Bazley's bounds for two anyons with statistics parameter 1/4 in a trap, with van der Waals repulsion

Two anyons in a plane gain the phase exp(iπα), α = 1/4, on exchange, and their wavefunction vanishes at contact. They have H = ½(p₁² + p₂² + r₁² + r₂²) + V in oscillator units, with V = 80/r⁶ at distance r. E is the lowest level with relative angular momentum −2 + α and an unexcited centre of mass.

Bounds are rounded outwards (lower ones down, upper ones up). Gaps come from the printed numbers.

Write the state as f(r) times the free r^(7/4) exp(−r²/4). On f, H = 15/4 + K + V, and means ⟨…⟩ have the weight r^(9/2) exp(−r²/2). Here Krᵏ = k rᵏ − k(k + 7/2) rᵏ⁻², so Kr² = −11 + 2r². ⟨Krᵏ⟩ = 0 gives ⟨r²⟩ = 11/2, ⟨r⁴⟩ = 165/4, ⟨r⁶⟩ = 3135/8, ⟨r⁸⟩ = 72105/16 and ⟨r¹⁰⟩ = 1946835/32.

K has eigenfunctions f₀ = 1 and f₁ = 1 − (2/11)r², at 0 and 2, and ⟨f₁²⟩ = ⟨1 − (4/11)r² + (4/121)r⁴⟩ = 1 − 2 + 15/11 = 4/11. If P projects on the first n, Schwarz's inequality gives Bazley's V ≥ P(PV⁻¹P)⁻¹P. K plus this smaller operator is an n × n matrix with all other levels untouched, so its levels are lower bounds. V⁻¹ = r⁶/80 needs
⟨f₀|r⁶|f₀⟩ = ⟨r⁶⟩ = 3135/8
⟨f₀|r⁶|f₁⟩ = ⟨r⁶ − (2/11)r⁸⟩ = 3135/8 − 6555/8 = −855/2
⟨f₁|r⁶|f₁⟩ = ⟨r⁶ − (4/11)r⁸ + (4/121)r¹⁰⟩ = 3135/8 − 6555/4 + 176985/88 = 16815/22.
Normalized, V⁻¹ ≈ [[4.898, −8.862], [−8.862, 26.27]], which is inverted before rounding.
n = 1 gives the level 80/(3135/8) ≈ 0.204 < 2, so E − 15/4 ≥ 0.204.
For n = 2, inverting and adding K gives [[0.524, 0.177], [0.177, 2.098]], with lowest eigenvalue 1.311 − √(0.787² + 0.177²) ≈ 0.504 < 4, so E − 15/4 ≥ 0.504.

Against the weight's r^(9/2), ⟨r⁻⁶⟩ diverges, so first-order theory gives no upper bound. Here are the bounds on E − 15/4, with gaps relative to V's shift of this level, about 0.938.
n | lower | below the final upper bound
1 | 0.204 | 78%
2 | 0.504 | 46%
4 | 0.868 | 7.5%
8 | 0.927 | 1.2%
16 | 0.9347 | 0.34%
32 | 0.93774 | 0.017%
Inner projections and Rayleigh–Ritz on 24 powers of r, odd ones included and the trial ones starting at r (0.23 s), give 0.9378969 ≤ E − 15/4 ≤ 0.9379032. Altogether 4.6878969 ≤ E ≤ 4.6879032.